Temple's bound for LiHe₄H₄¹⁴⁺ as a centred tetrahedron with a larger concentric inverted tetrahedron

Nucleus 1 (charge 3) is at the origin; nuclei 2–5 (charge 2) are 0.8 from the origin along (1,1,1), (1,−1,−1), (−1,1,−1) and (−1,−1,1); nuclei 6–9 (charge 1) are 1.2 from the origin along (−1,−1,−1), (−1,1,1), (1,−1,1) and (1,1,−1). They are held fixed. An electron in ℝ³, at distances r₁, …, r₉ from them, has H = −½Δ − 3/r₁ − 2/r₂ − 2/r₃ − 2/r₄ − 2/r₅ − 1/r₆ − 1/r₇ − 1/r₈ − 1/r₉ in atomic units. We enclose its ground energy E from a trial function's mean ⟨H⟩ and variance σ².

Bounds are rounded outwards (lower ones down, upper ones up), and gaps come from the printed numbers. Each basis's ⟨H⟩ and Eckart's numerator are rounded up, and ρ and Eckart's denominator down.

The point group Td makes the sites within {2–5} and {6–9} equivalent. The distances, which the sums use unrounded, are
site | to 1 | to 2–5 | to 6–9 | others' charge/distance, summed | ⟨H⟩ in its 1s orbital
1 | – | 0.8 (×4) | 1.2 (×4) | 13.3 | −17.5
2 | 0.8 | 1.31 (×3) | 1.2 (×3), 2 | 11.3 | −12.8
6 | 1.2 | 1.2 (×3), 2 | 1.96 (×3) | 10.0 | −8.89

The ground state has no node, so the group leaves it unchanged, and all trial functions below are invariant too. If ρ is at most the next level of that symmetry, then ⟨(H−E)(H−ρ)⟩ ≥ 0, so E ≥ ⟨H⟩ − σ²/(ρ − ⟨H⟩) once ⟨H⟩ < ρ. Birman–Schwinger with N Sturmian shells on each of the 9 sites and a bounded tail certifies these floors under the first three such levels:
N | lowest | second | third | time
2 | −24.8 | −20.3 | −16.4 | 20 ms
4 | −18.4 | −12.4 | −9.16 | 10 ms
6 | −17.9 | −11.3 | −7.80 | 20 ms
8 | −17.8 | −11.1 | −7.58 | 30 ms
12 | −17.8 | −11.0 | −7.50 | 0.1 s
20 | −17.74 | −10.97 | −7.478 | 3.0 s
So take ρ = −11.

As a first trial function u, add up
4e^(−r₁²) + 10e^(−5r₁²) + 6e^(−30r₁²);
−e^(−rᵢ²) + e^(−5rᵢ²) + e^(−30rᵢ²) for i = 2–5.
With T = −½Δ and V = T − H, normalized u has ⟨T⟩ = 5.97, ⟨V⟩ = 23.45, ‖Tu‖² = 100.3, 2⟨Tu,Vu⟩ = 404.8 and ⟨V²⟩ = 636.1. So ⟨H⟩ is in [−17.49, −17.48] and σ² = ‖Hu‖² − ⟨H⟩² ≈ 100.3 − 404.8 + 636.1 − 305.6, from unrounded integrals, is at most 26.0, which gives E ≥ −17.49 − 26.0/6.48 ≥ −21.6.

Now give each site Gaussians with exponents 0.25×2.5ʲ, j = 0–31 for s, 1–10 for p, 1–6 for d and 2–4 for f, and keep their combinations of that symmetry; the interval integrals take 16 s. Temple uses the Ritz vector, and Lehmann's bound is Temple's maximized over the basis, which grows in j or in angular momentum, whichever gives the smaller σ². The split is the percentage of σ² within 0.04 of a site, from 0.04 to 0.4, and beyond 0.4 (uncertified).
basis | size | ⟨H⟩ | σ² ≤ | split | Temple | Lehmann | its gap/(−E)
s, j≤3 | 12 | −17.33 | 26.4 | 42/52/6 | −21.6 | −19.3 | 11%
s, j≤6 | 21 | −17.710 | 16.4 | 87/13/<1 | −20.16 | −18.47 | 4.3%
s, j≤10 | 33 | −17.721 | 3.46 | 91/7/2 | −18.24 | −17.93 | 1.2%
s, j≤15 | 48 | −17.7215 | 0.634 | 53/36/11 | −17.816 | −17.786 | 0.36%
s, j≤20 | 63 | −17.7215 | 0.359 | 17/64/19 | −17.775 | −17.761 | 0.22%
sp, j≤20 | 83 | −17.72761 | 0.0719 | 49/38/13 | −17.7383 | −17.7364 | 0.050%
spd, j≤20 | 95 | −17.72811 | 0.0398 | 83/12/5 | −17.7341 | −17.7335 | 0.030%
spd, j≤25 | 110 | −17.72811 | 0.0104 | 35/47/18 | −17.7297 | −17.7295 | 0.0078%
spdf, j≤25 | 125 | −17.728190 | 0.00399 | 86/9/5 | −17.72879 | −17.72875 | 0.0032%
spdf, j≤31 | 143 | −17.7281905 | 0.000846 | 35/40/25 | −17.728317 | −17.728286 | 0.00054%
In the last row Temple's bound is 0.000846/6.73 ≈ 0.00013 under ⟨H⟩, and beats the Sturmian floor −17.74.

Raising the top exponent from 2384 to 232831 divides σ² by 5.5 and lifts Temple's bound by 0.42, while the unrounded ⟨H⟩ moves by 5×10⁻⁵. A missing cusp costs variance in proportion to (charge × ψ)² at the site. The best ψ has |ψ| = 3.1 at {1}, |ψ| = 0.47 at {2–5} and |ψ| = 0.059 at {6–9}, which, counting every site, predicts shares of 96%, 4% and <1%; within 0.04 of the sites, the row s, j≤10 has 96%, 4% and <1%. In the row s, j≤6, Lehmann's vector cuts Temple's error, measured from −17.7281905, 3.3-fold although only 55% of it is the wanted state; 45% is the last row's second Ritz state, at −11.0.

Leaving out some of the 143 functions moves the two unrounded bounds as follows:
left out | ⟨H⟩ rises by | Lehmann falls by
j>10 | 4.9×10⁻⁵ | 0.17
exponents up to 0.625 | 6.0×10⁻⁷ | 3.0×10⁻⁶
p | 0.0012 | 0.0097
d | 0.00014 | 0.0013
f | 7.7×10⁻⁵ | 0.00071
those on {1} | 0.32 | 0.11
those on {2–5} | 0.022 | 0.040
those on {6–9} | 0.00021 | 0.0011

The second level's floor from N = 2, −20.3, is under E itself and can't serve as ρ. With ρ = −12.4 from N = 4, Temple's last gap would be 0.00016 in place of 0.00013. Ignoring symmetry, ρ couldn't exceed the first excited level, about −12.65 (uncertified), which would widen the gap at least 1.3-fold. Lehmann's method with two levels under ρ = −7.48 gives E ≥ −17.728253. Its floor for the second level of this symmetry, with the second Ritz value, puts that level in [−10.95555, −10.95539], which is [6.77264, 6.77287] above E. By Eckart's inequality, at most (⟨H⟩ − E)/(ρ − E) ≤ 6.3×10⁻⁵/6.72 ≤ 9.4×10⁻⁶ of the last Ritz vector's squared norm lies outside the true state. Altogether −17.728253 ≤ E ≤ −17.7281905.